Certified bond orders and spin densities of an acyclic C₁₁H₁₃ radical in the Hubbard model

The molecule is C₁₁H₁₃, with the SMILES [CH2]C(=C)C(C=C)=CC(=C)C=C. Its 11 carbons, numbered in that order, have one π orbital each, and the 10 bonds are 1–2–3, 4–5–6, 7–8–9, 10–11, 2–4, 4–7 and 8–10. The Hamiltonian is H = −t Σ hᵢⱼ + U Σ nᵢ↑nᵢ↓, where hᵢⱼ = Σσ (c†ᵢσ cⱼσ + h.c.) hops along a bond. Here t = 1 and U = 1, so energies are in units of t.

Consider the lowest state of this finite lattice model with 11 π electrons and total spin S = Sᶻ = 1/2, or the equal mixture if there are several. We bound its expectation values of 12 local operators X, such as h₁₀,₁₁, Sᶻ₁, n₁↑n₁↓ and S₁₀·S₁₁. A bond's order is ⟨hᵢⱼ⟩/2.

Bounds are rounded outwards (lower ones down, upper ones up). Ratios and percentages come from the printed numbers.

The Hückel levels are ±2.169, ±1.748, ±1.200, ±0.806, ±0.386 and 0, so 11 free electrons leave an open shell, with one in the orbital at 0. Atom by atom, the frontier orbital is (0.71, 0, −0.71, 0, 0, 0, 0, 0, 0, 0, 0) at 0. A Lanczos vector of spin 1/2 over 213,444 determinants shows that the lowest doublet has ⟨H⟩ ≤ −10.2391, against −10.0109 for the best determinant found, a correlation energy of 0.2282. So that doublet's ⟨X⟩ lies between the least and greatest values over all moments that obey its ceiling on ⟨H⟩, make ⟨A†B⟩ a positive semidefinite matrix, and have ⟨A†Z⟩ = 0 for Z = Σnᵢ − 11 and the total Sᶻ − 1/2 and S⁺. They are also invariant under particle–hole conjugation and the symmetry (1↔3). A and B run over 1, cᵢσ, nᵢ, nᵢ↑nᵢ↓, cᵢ↑cᵢ↓ and the spins Sᵢ and the families below, together with adjoints, spin-rotated images and i ↔ j.

level | added | moments | ⟨H⟩ ≥ | room under the ceiling | room/correlation energy | seconds for all X
1 | nᵢ↓cᵢ↑ on the 11 atoms | 524 | −10.4038 | 0.1647 | 72% | 3.2
2 | Sᶻᵢcⱼ↑ + S⁻ᵢcⱼ↓ on the 10 bonds | 974 | −10.2980 | 0.0589 | 26% | 15
3 | Sᶻᵢcₖ↑ + S⁻ᵢcₖ↓ on the 12 pairs i, k two bonds apart | 1847 | −10.2633 | 0.0242 | 11% | 84
4 | stationarity conditions, ⟨[H, A†B]⟩ = 0, true of any eigenstate, for A and B of the form cᵢ↑ or nᵢ↓cᵢ↑ | 1976 | −10.2630 | 0.0239 | 10% | 130

Each end of each interval on ⟨X⟩ has its own verified certificate.

X | free electrons | level 1 | level 2 | level 3 | level 4 | symmetry-averaged trial state
h₁₂ | 1.309 | [1.03, 1.40] | [1.14, 1.36] | [1.197, 1.334] | [1.228, 1.305] | 1.280
h₂₄ | 0.734 | [0.27, 1.20] | [0.47, 1.04] | [0.567, 0.925] | [0.686, 0.802] | 0.734
h₄₅ | 0.886 | [0.40, 1.38] | [0.58, 1.19] | [0.688, 1.068] | [0.808, 0.947] | 0.870
h₄₇ | 1.487 | [0.84, 1.72] | [1.14, 1.63] | [1.287, 1.579] | [1.354, 1.500] | 1.460
h₁₀,₁₁ | 1.825 | [1.30, 1.96] | [1.54, 1.91] | [1.645, 1.868] | [1.690, 1.827] | 1.778
h₁₀,₁₁ − h₂₄ | 1.091 | [0.39, 1.54] | [0.66, 1.33] | [0.811, 1.231] | [0.929, 1.111] | 1.044
Sᶻ₁ | 0.250 | [−0.03, 0.33] | [0.143, 0.316] | [0.202, 0.308] | [0.214, 0.289] | 0.273
Sᶻ₂ | 0.000 | [−0.19, 0.16] | [−0.14, 0.09] | [−0.104, 0.037] | [−0.054, −0.011] | −0.035
n₁↑n₁↓ | 0.187 | [0.052, 0.214] | [0.094, 0.183] | [0.112, 0.170] | [0.117, 0.163] | 0.143
n₂↑n₂↓ | 0.250 | [0.136, 0.317] | [0.170, 0.267] | [0.188, 0.250] | [0.189, 0.249] | 0.220
S₂·S₄ | −0.051 | [−0.54, 0.54] | [−0.174, 0.018] | [−0.125, −0.011] | [−0.116, −0.016] | −0.060
S₁₀·S₁₁ | −0.312 | [−0.61, 0.61] | [−0.484, −0.284] | [−0.448, −0.321] | [−0.417, −0.331] | −0.387

Level 1 proves that bond 10–11 has a higher order than 2–4. Level 2 proves that the interaction lowers ⟨n₁↑n₁↓⟩. Level 3 proves that the interaction lowers ⟨S₁₀·S₁₁⟩. Level 4 proves that the spin density on atom 2 is negative. Subtracting level 4's intervals of h₁₀,₁₁ and h₂₄ would give [0.888, 1.141], 1.39 times as wide as bounding the difference itself. Stationarity narrows the intervals by 3% for n₂↑n₂↓ up to 70% for Sᶻ₂.

A worse trial state raises the ceiling. At level 3 the interval for h₂₄ then grows like this:

ceiling raised by | room | interval | width/√room
0 | 0.0242 | [0.567, 0.925] | 2.3
0.02 | 0.0442 | [0.502, 0.985] | 2.3
0.07 | 0.0942 | [0.385, 1.089] | 2.3
0.4 | 0.4242 | [−0.038, 1.429] | 2.3

From the first row to the third, the width goes as the room to the power 0.50, near the ½ expected if the least energy at fixed ⟨X⟩ is quadratic in ⟨X⟩.